How many s, p, d, f and g electrons does Fm²⁸⁺ have?

The fermium ion Fm²⁸⁺ has 72 electrons and a fixed nucleus, with H = Σᵢ(−½∇ᵢ² − 100/rᵢ) + W (continuum, nonrelativistic, atomic units), where W sums 1/rᵢⱼ over 2556 pairs. Let n count the electrons with orbital angular momentum l. Bound ⟨n⟩ in an exact ground state, of energy E.

Bounds are rounded outwards (lower ones down, upper ones up). The gap and percentages come from the printed numbers.

The Hartree–Fock determinant [Xe] 4f¹⁴ 5d⁴ ⁵D gives E ≤ −30967. So for any number t, a lower bound L on H + tn gives, in the ground state, t⟨n⟩ ≥ L − E ≥ L + 30967. Smearing the 72 electrons to Gaussians of width s lowers their repulsion, and their difference from a screening charge (charges q shaped like exp(−r²/a²)) has a positive Coulomb energy. Dropping that square gives Onsager's inequality W ≥ Σᵢu(rᵢ) − D, with u(r) = maxₛ[Σq erf(r/√(a² + s²))/r − 1/(√(2π)s)] and D = ΣΣqq′/√(π(a² + a′²)). That leaves independent electrons, whose lowest levels we add up. At t = 0, (q, a) = (3.2, 0.019), (13, 0.069), (31.8, 0.2), (23.9, 0.46) gives D ≤ 9787.80 (the unrounded sum of self-energies near 215, 977, 2017, 495 and cross terms near 656, 572, 187, 2205, 754, 1710). At a few radii, with one term for each Gaussian and the smeared electron's self-energy last, adding the terms as rounded:

r | best s | u(r) | screened charge 100 − ru
0.01 | 0.011 | 154 + 209 + 179 + 59 − 36 = 565 | 94.4
0.02 | 0.013 | 125 + 203 + 178 + 59 − 31 = 534 | 89.3
0.05 | 0.022 | 63.0 + 174.5 + 174.7 + 58.3 − 18.1 = 452.4 | 77.4
0.1 | 0.035 | 32.0 + 121.2 + 163.4 + 57.6 − 11.4 = 362.8 | 63.7
0.2 | 0.059 | 16.0 + 64.9 + 131.2 + 54.7 − 6.8 = 260.0 | 48.0
0.5 | 0.15 | 6.40 + 26.00 + 63.30 + 40.92 − 2.66 = 133.96 | 33.0
1 | 0.36 | 3.20 + 13.00 + 31.78 + 23.53 − 1.11 = 70.40 | 29.6

Lower bounds on the filled levels of −½∇² − 100/r + u are 1s² −4451.98, 2s² −815.63, 2p⁶ −794.40, 3s² −234.93, 3p⁶ −223.89, 3d¹⁰ −202.73, 4s² −83.54, 4p⁶ −78.18, 4d¹⁰ −67.98, 4f¹⁴ −53.73, 5s² −38.36, 5p⁶ −35.96, 5d⁴ −31.54, so E ≥ −21628.94 − 9787.80 ≥ −31417. That gap, 450 or 1.5% of the upper bound's size, gets divided by t, so t can't be small, while a large t distorts the atom.

The term tn shifts every level of one l by t, so t > 0 bounds the count from below and t < 0 from above. Each time the screening is refitted and the levels are refilled. An l that the determinant leaves empty is only lowered. The table has the best t of a round series, and, if that gives information, a smaller and a larger one.

l | t | L | count
s | 100 | −30699 | ≥ 2.6
s | 200 | −30099 | ≥ 4.3
s | 500 | −28884 | ≥ 4.1
s | −30 | −31787 | ≤ 27.4
s | −70 | −32599 | ≤ 23.4
s | −150 | −35479 | ≤ 30.1
p | 100 | −29867 | ≥ 11.0
p | 200 | −28667 | ≥ 11.5
p | 500 | −26804 | ≥ 8.3
p | −20 | −31937 | ≤ 48.5
p | −50 | −32855 | ≤ 37.8
p | −100 | −34957 | ≤ 39.9
d | 20 | −30994 | ≥ −1.4 (no information)
d | 50 | −30444 | ≥ 10.4
d | 100 | −29943 | ≥ 10.2
d | −20 | −31991 | ≤ 51.2
d | −50 | −33024 | ≤ 41.2
d | −100 | −35325 | ≤ 43.6
f | 20 | −31137 | ≥ −8.5 (no information)
f | 50 | −30941 | ≥ 0.5
f | 100 | −30941 | ≥ 0.2
f | −30 | −32088 | ≤ 37.4
f | −70 | −33278 | ≤ 33.1
f | −150 | −36725 | ≤ 38.4
g | −20 | −31477 | ≤ 25.5
g | −50 | −31920 | ≤ 19.1
g | −100 | −33485 | ≤ 25.2

With the s levels lowered by 70, (q, a) = (4.1, 0.022), (16.4, 0.082), (36.9, 0.25), (12.9, 1.8) gives D ≤ 8453.51 and, per electron, the lower bounds 1s² −4545.96, 2s² −908.96, 2p⁶ −817.52, 3s² −327.42, 3p⁶ −246.42, 3d¹⁰ −225.51, 4s² −172.36, 5s² −122.08, 6s² −100.61, 4p⁶ −97.06, 7s² −89.59, 4d¹⁰ −87.12, 8s² −83.40, 9s² −79.71, 10s² −77.37, 11s² −75.80, 12s² −74.68, 13s² −73.87, 4f⁸ −73.59, so H + tn ≥ −24144.64 − 8453.51 ≥ −32599. Compared with t = 0, the filling has 2 more in 6s, 2 more in 7s, 2 more in 8s, 2 more in 9s, 2 more in 10s, 2 more in 11s, 2 more in 12s and 2 more in 13s, with 6 fewer in 4f, 6 fewer in 5p and 4 fewer in 5d. Hence the s count is ≤ (−32599 + 30967)/(−70) ≤ 23.4.

With the d levels raised by 50, (q, a) = (2.5, 0.017), (8.1, 0.053), (27.9, 0.15), (33.3, 0.47) gives D ≤ 9154.98 and, per electron, the lower bounds 1s² −4467.22, 2s² −829.76, 2p⁶ −808.85, 3s² −246.23, 3p⁶ −235.40, 3d¹⁰ −164.82, 4s² −91.46, 4p⁶ −86.20, 4f¹⁴ −62.46, 5s² −41.29, 5p⁶ −38.84, 5f¹⁴ −28.41, so H + tn ≥ −21288.04 − 9154.98 ≥ −30444. Compared with t = 0, the filling has 14 more in 5f, with 10 fewer in 4d and 4 fewer in 5d. Hence the d count is ≥ (−30444 + 30967)/50 ≥ 10.4.

With the f levels lowered by 70, (q, a) = (3.4, 0.02), (12.1, 0.071), (30.3, 0.19), (25.2, 0.6) gives D ≤ 8780.09 and, per electron, the lower bounds 1s² −4477.58, 2s² −837.18, 2p⁶ −816.61, 3s² −252.31, 3p⁶ −241.56, 3d¹⁰ −221.04, 4f¹⁴ −137.54, 5f¹⁴ −101.99, 4s² −96.41, 4p⁶ −91.16, 6f⁸ −88.83, so H + tn ≥ −24497.40 − 8780.09 ≥ −33278. Compared with t = 0, the filling has 14 more in 5f and 8 more in 6f, with 10 fewer in 4d, 2 fewer in 5s, 6 fewer in 5p and 4 fewer in 5d. Hence the f count is ≤ (−33278 + 30967)/(−70) ≤ 33.1.

Taking the best rows, and that each count lies between 0 and 72:

l | determinant | certified
s | 2 + 2 + 2 + 2 + 2 | 4.3 to 23.4
p | 6 + 6 + 6 + 6 | 11.5 to 37.8
d | 10 + 10 + 4 | 10.4 to 41.2
f | 14 | 0.5 to 33.1
g | 0 | 0.0 to 19.1

The lower bounds account for 26.7 of the 72 electrons, or 37%. The table shows a positive mean count for s, p, d and f, and leaves that open for g.